An electron in an island with two mirror planes and 9 facets

In nm, the crystal is cut out by z ≥ 0, y ≤ 4, x + y + z ≤ 9 and y + 2z ≤ 11, with their images under sign changes of x and y. Bound the lowest eigenvalue λ of the continuum −∇² with hard walls, and the confinement energy 38.1λ/m meV for an effective mass of m = 0.04 electron masses.

Bounds are rounded outwards (lower ones down, upper ones up). Gaps, percentages and energies in meV come from the printed bounds.

facet | copies | corners | area | distance from (0, 0, 3) | copies×area/distance
z = 0 | 1 | (−5, −4, 0), (5, −4, 0), (9, 0, 0), (5, 4, 0), (−5, 4, 0), (−9, 0, 0) | 112 | 3 | 112/3
y = 4 | 2 | (−5, 4, 0), (−3/2, 4, 7/2), (3/2, 4, 7/2), (5, 4, 0) | 91/4 | 4 | 91/8
x + y + z = 9 | 4 | (9, 0, 0), (5, 4, 0), (3/2, 4, 7/2), (7/2, 0, 11/2) | 18√3 | 2√3 | 36
y + 2z = 11 | 2 | (−7/2, 0, 11/2), (7/2, 0, 11/2), (3/2, 4, 7/2), (−3/2, 4, 7/2) | 10√5 | √5 | 20

The volume is 112 + 182/3 + 144 + 100/3 = 350, and a ball of that volume has a lower level (Faber–Krahn), so λ ≥ 0.5163. A trial state that is constant on scaled copies of the surface gives λ ≤ π²Σ(area/distance)/(3×volume) ≈ π²×104.71/(3×350.00), at most 0.9843.

The section at height z has the area S = 112 − 16z for 0 ≤ z ≤ 7/2 and 154 − 28z for 7/2 ≤ z ≤ 11/2. By Faber–Krahn in the plane it costs at least V = (2.4048255…)²π/S, so the lowest level of −f″ + Vf is a lower bound. With each slab's least V, integrate −f″ + Vf = 0.609f downwards from f(11/2) = 0:

down to z | largest S | V ≥ | −f′/f
5.25 | 7.000 | 2.59 | 4.16
5 | 14.00 | 1.29 | 2.14
4.75 | 21.00 | 0.865 | 1.44
4.5 | 28.00 | 0.648 | 1.06
4.25 | 35.00 | 0.519 | 0.823
4 | 42.00 | 0.432 | 0.645
3.75 | 49.00 | 0.370 | 0.503
3.5 | 56.00 | 0.324 | 0.383
3.25 | 60.00 | 0.302 | 0.279
3 | 64.00 | 0.283 | 0.184
2.75 | 68.00 | 0.267 | 0.094
2.5 | 72.00 | 0.252 | 0.0037
2.25 | 76.00 | 0.239 | −0.089
2 | 80.00 | 0.227 | −0.190
1.75 | 84.00 | 0.216 | −0.304
1.5 | 88.00 | 0.206 | −0.439
1.25 | 92.00 | 0.197 | −0.610
1 | 96.00 | 0.189 | −0.846
0.75 | 100.0 | 0.181 | −1.21
0.5 | 104.0 | 0.174 | −1.91
0.25 | 108.0 | 0.168 | −3.89
0 | 112.0 | 0.162 | −221

With no node, λ ≥ 0.609. Among states even under x → −x and y → −y, Liu's Crouzeix–Raviart bound (11301 faces) puts the first two levels above 0.653 and 1.24. Given the second, Lehmann–Goerisch turns each Ritz upper bound into a lower one, here with polynomials on 49 tetrahedra:

degree | functions | lower | upper | gap/upper | time
2 | 50 | 0.677 | 0.758 | 11% | 10 ms
3 | 184 | 0.7206 | 0.7230 | 0.33% | 20 ms
4 | 456 | 0.72184 | 0.72213 | 0.040% | 50 ms
6 | 1610 | 0.722005 | 0.722043 | 0.0053% | 0.3 s

With 0.722005 ≤ λ ≤ 0.722043, the energy is 687.709 to 687.746 meV, of which Faber–Krahn proves 72% and the slices 84%. The lowest level that is odd under x → −x lies in [1.06950, 1.07043], by the same method, so it is 330.95 to 331.88 meV higher. The lowest level that is odd under y → −y lies in [1.3046, 1.3071], by the same method, so it is 554.8 to 557.4 meV higher.